Sum-rule bounds on the π polarizability of the triaminocyclopropenyl cation

The triaminocyclopropenyl cation, C₃H₆N₃⁺, is the planar ring C(NH₂)–C(NH₂)–C(NH₂), numbered 1 to 3 in that order, with N4 on C1, N5 on C2 and N6 on C3. The ring atoms lie on a circle in the yz plane, with z pointing from its centre to C1 and numbers increasing from +z towards +y, and outside bonds are radial (120° angles within substituents). Its bonds, and their symmetric copies, are C1–C2 = 1.39, C1–N4 = 1.33 and N–H = 1.01 Å. Ĥ is the Coulomb Hamiltonian of 8 π electrons (36 more are frozen) in 6 orbitals: π₁² π₂² π₃² π₄² of Hartree–Fock (RHF) in cc-pVDZ, and the 2 virtual π combinations closest to the STO-3G space. Its rounded integrals define a finite-basis problem, not the continuum one. Energies are in Eh, with totals counted from E(RHF) = −280.214 Eh. The Fock levels are π₁ −0.786, π₂ −0.662, π₃ −0.662, π₄ −0.499, π₅ 0.117 and π₆ 0.117. Percentages are uncertified weights of vectors in excitations i → a of the RHF determinant (only the largest are listed).

ψ is the lowest of 57 ¹A₁ states (in C₂v). An excited state n, at ω above it, has strength s = |⟨n|Z|ψ⟩|², where Z sums the electrons' coordinates. Bound α_zz = 2Σs/ω in atomic units, from the sums m_k = Σsωᵏ, which are expectation values in ψ, and a sharp floor under ω. Bounds are rounded outwards. Widths are taken from the printed bounds; other table entries, intermediate steps and diagnostics use unrounded values.

Z takes ψ into 56 excited ¹A₁ states, as 75% π₄ → π₆, 9.5% π₂ → π₅ and 9.5% π₃ → π₆. The lowest (86% π₄ → π₆) has ω ≥ Δ = 0.363. Both ψ and Δ come from an untimed diagonalization, and are then verified. The sums are m₀ = 4.46243, m₁ = 1.74317, m₂ = 0.714628 and m₃ = 0.321573. Putting every ω at Δ gives Unsöld's α_zz ≤ 2m₀/Δ = 8.9249/0.363 ≈ 24.6. The mean is a₁ = m₁/m₀ = 0.39063, so by convexity α_zz ≥ 8.9249/0.39063 ≈ 22.84. With the variance b₁² = m₂/m₀ − a₁² ≈ 0.00755, the worst case is a 2×2 matrix with elements a₁, b₁ and a* that has one level at Δ. That needs a* = 0.363 + 0.00755/(0.39063 − 0.363) ≈ 0.636, so α_zz ≤ 8.9249/(0.39063 − 0.00755/0.6362) ≈ 23.57. From m₃ the true element is a₂ ≈ 0.8684, and 8.9249/(0.39063 − 0.00755/0.8684) ≈ 23.367 is a lower bound again. In general the sums through m_2k fix k Lanczos steps, and α_zz = 2m₀/(a₁ − b₁²/(a₂ − b₂²/…)). As the derivatives of 1/ω alternate in sign, this is too low when cut off after a_k (Gauss), and too high when closed by the a* that puts a pole at Δ (Radau):
k | a_k | b_k | a* | α_zz ≥ | ≤ | width/middle
1 | 0.3906 | 0.08689 | 0.6362 | 22.84 | 23.57 | 3.1%
2 | 0.8684 | 0.2995 | 0.7495 | 23.367 | 23.453 | 0.37%
3 | 0.9387 | 0.3253 | 0.9224 | 23.433 | 23.444 | 0.047%
4 | 1.197 | 0.4572 | 1.124 | 23.4411 | 23.4428 | 0.0073%

The 4 steps take 0.4 ms. At k = 2, Gauss puts the rounded strengths 4.328 at 0.375 and 0.134 at 0.884, and Radau 3.841 at 0.363, 0.584 at 0.525 and 0.038 at 1.121. The uncertified spectrum's main lines are 3.79 at 0.363 (86% π₄ → π₆), 0.556 at 0.486 (41% π₂ → π₅) and 0.0661 at 0.759 (35% π₄² → π₆²). Radau's pole at Δ gives 90% of its bound, and the real level 89% of α_zz. The upper side has 12% of the unrounded slack. The oscillator strengths sum to 2m₁ = 3.49, against 8 active electrons.

At a frequency ν < 0.363, 2/ω becomes 1/(ω − ν) + 1/(ω + ν). At k = 4, the ν² coefficient of α_zz lies in [167.98, 168.17], and α_zz(ν) in:
ν | k = 1 | k = 2 | k = 4
0.11 | [24.8, 25.9] | [25.53, 25.70] | [25.6720, 25.6769]
0.22 | [33.4, 36.7] | [35.45, 36.22] | [36.082, 36.131]
0.33 | [79.7, 130.3] | [101, 126] | [119.7, 124.2]